Pairing of 12 active protons in orbits of a spherical Nilsson potential: quasi-spin bounds

Above a frozen core, the model keeps five levels (0f5/2, 1p3/2, 1p1/2, 0g9/2, 0g7/2) at ε = 0, 0.4, 1.9, 3.3, 7.6 MeV, with room for Ω = 3, 2, 1, 5, 4 time-reversed pairs. All 12 protons are paired (seniority 0). With p_j pairs in level j, and S₊ = Σ S_j₊ creating a pair in any state,
H = 0.8 p₂ + 3.8 p₃ + 6.6 p₄ + 15.2 p₅ − G S₊S₋, G = 1.5 MeV.
Bound the lowest energy E in this sector.

Bounds are rounded outwards (lower ones down, upper ones up), and the terms that go into them to the safe side. Gaps come from the printed numbers, unless stated otherwise.

The levels are quasi-spins 3/2, 1, 1/2, 5/2, 2, with S_j₊S_j₋ = p_j(Ω_j − p_j + 1). The Fermi sea p = (3, 2, 1, 0, 0) gives E ≤ 5.4 − 1.5·(3·1 + 2·1 + 1·1) = −3.6. The total quasi-spin is ≤ 15/2, so its Casimir gives S₊S₋ ≤ 6·10 = 60 and E ≥ 5.4 − 1.5·60 = −84.6. The state φ that attains 60 fills each level to 2/5, and has energy (2/5)·99.2 − 90 ≤ −50.3.

Cauchy–Schwarz. With weights w = 0.19, 0.16, 0.11, 0.32, 0.22 of sum 1, S₊S₋ ≤ Σ S_j₊S_j₋/w_j, so H ≥ Σ f_j(p_j) with convex f_j:
f₁ = −(1.5/0.19) p(4 − p), increments −23.7, −7.9, 7.9
f₂ = 0.8 p − (1.5/0.16) p(3 − p), increments −18.0, 0.8
f₃ = 3.8 p − (1.5/0.11) p(2 − p), increments −9.8
f₄ = 6.6 p − (1.5/0.32) p(6 − p), increments −16.8, −7.5, 1.9, 11.3, 20.7
f₅ = 15.2 p − (1.5/0.22) p(5 − p), increments −12.1, 1.6, 15.2, 28.8
The 6 smallest increments end at −7.9 (next: −7.5) and give p = (2, 1, 1, 1, 1), so E ≥ −31.58 − 17.95 − 9.84 − 16.84 − 12.08 ≥ −88.3.

Pair vibrations (RPA). Close the lowest two levels, with five pairs and energy 1.6. Let b = S_j₋/√Ω_j above and S_j₊/√Ω_j below. Then b†b is at most the number of excitations and [b, b†] ≤ 1, so Bogoliubov's sum of squares for true bosons, if stable, still bounds H from below. Give the bosons the coupling 0.21, and bound the other 1.29 of G by the Casimir. The modes solve
3/z + 2/(z − 0.8) + 1/(3.8 − z) + 5/(6.6 − z) + 4/(15.2 − z) = 1/0.21.
At z = 2.88 the left side is at most 1.042 + 0.962 + 1.087 + 1.345 + 0.325 < 1/0.21, so this chemical potential is stable, and the roots below that are ≤ 0.38 and 2.33. Their shifts from the closed levels give the zero-point energy, and the extra pair counts at the chemical potential, so E ≥ 1.6 + 2.88 − (0.38 − 0) − (2.33 − 0.8) − 1.29·60 ≥ −74.9.

Two-level pieces. Write H as a sum of four pieces, each with one step of the spectrum and a share of G, so that E is at least the sum of their minima. With q pairs above level k, a piece is tridiagonal in q, for two quasi-spins that Perron–Frobenius makes maximal.
k | piece | quasi-spins | q | lowest ≥
1 | 0.8 q − 0.075 S₊S₋ | 3/2, 6 | 3 to 6 | −1.03
2 | 3 q − 0.345 S₊S₋ | 5/2, 5 | 1 to 6 | −10.25
3 | 2.8 q − 0.33 S₊S₋ | 3, 9/2 | 0 to 6 | −11.22
4 | 8.6 q − 0.75 S₊S₋ | 11/2, 2 | 0 to 4 | −35.62
Piece 1 has diagonal (−0.075, 0.2, 0.775, 1.65) and off-diagonal −0.075·(√108, √160, √126). Shifted by 1.03, its pivots are 0.955, 0.594, 0.290, 0.23 > 0.
Piece 2 has diagonal (−2.175, −2.97, −2.385, −0.42, 2.925, 7.65) and off-diagonal −0.345·(√90, √192, √252, √240, √150). Shifted by 10.25, its pivots are 8.08, 5.95, 4.03, 2.38, 1.18, 2.7 > 0.
Piece 4 has diagonal (−27, −20.65, −11.3, 1.05, 16.4) and off-diagonal −0.75·(12, √210, √192, √108). Shifted by 35.62, its pivots are 8.62, 5.57, 3.12, 2.11, 23 > 0.
Summing all four, E ≥ −58.12.

Barta. No off-diagonal element of H is positive, so E is at least the least local energy Hψ/ψ of any ψ > 0. With the amplitude Π x_j^p_j on each placement of the 6 pairs, Hψ/ψ = Σ 2ε_j p_j − G[6 + (Σ p_j/x_j)(Σ (Ω_j − p_j) x_j)]. For x = 1, 0.974, 0.848, 0.729, 0.533, the five lowest of the 90 fillings p and the highest are
(0, 0, 0, 2, 4): 74 − 1.5·(6 + 10.2482·7.983) ≥ −57.72
(0, 0, 0, 5, 1): 48.2 − 1.5·(6 + 8.7349·7.395) ≥ −57.70
(1, 0, 0, 5, 0): 33 − 1.5·(6 + 7.8588·6.928) ≥ −57.67
(3, 2, 0, 1, 0): 8.2 − 1.5·(6 + 6.4252·5.896) ≥ −57.63
(3, 2, 1, 0, 0): 5.4 − 1.5·(6 + 6.2327·5.777) ≥ −57.61
(1, 2, 0, 0, 3): 47.2 − 1.5·(6 + 8.682·7.026) ≥ −53.30
So E ≥ −57.72.

The projected BCS state (S₁₊ + 0.96 S₂₊ + 0.84 S₃₊ + 0.74 S₄₊ + 0.51 S₅₊)⁶|0⟩/6! has a squared norm of about 230, the t⁶ coefficient of (1 + t)³ (1 + 0.9216 t)² (1 + 0.7056 t) (1 + 0.5476 t)⁵ (1 + 0.2601 t)⁴. It has ⟨p⟩ ≈ 1.65, 1.06, 0.456, 1.95, 0.895 and, from unrounded values, Σ 2ε_j⟨p_j⟩ ≤ 29.0204 and ⟨S₊S₋⟩ ≥ 56.55538, so E ≤ 29.0204 − 1.5·56.55538 ≤ −55.812. Barta's least and greatest local energies Hψ/ψ for a converged ψ > 0 (90 components, 9 ms) give −55.819 ≤ E ≤ −55.818, with ⟨p⟩ ≈ 1.65, 1.06, 0.455, 1.93, 0.900. That upper bound is a gain of 52.218 MeV on the sea, of which this projected state misses 0.011%.

The column G = 1.5 gives the gap from each lower bound above to −55.818, as a share of that gain. The other two use their own gains, and retuned, unrounded bounds.
method | G = 0.375 | G = 1.5 | G = 6 | time
Casimir | 538% | 55% | 11% | <1 ms
Cauchy–Schwarz | 205% | 62% | 44% | 20 ms
bosons | 229% | 37% | 7.9% | 50 ms
two-level pieces | 101% | 4.4% | 0.21% | 30 ms
Barta | 77% | 3.6% | 0.19% | 20 ms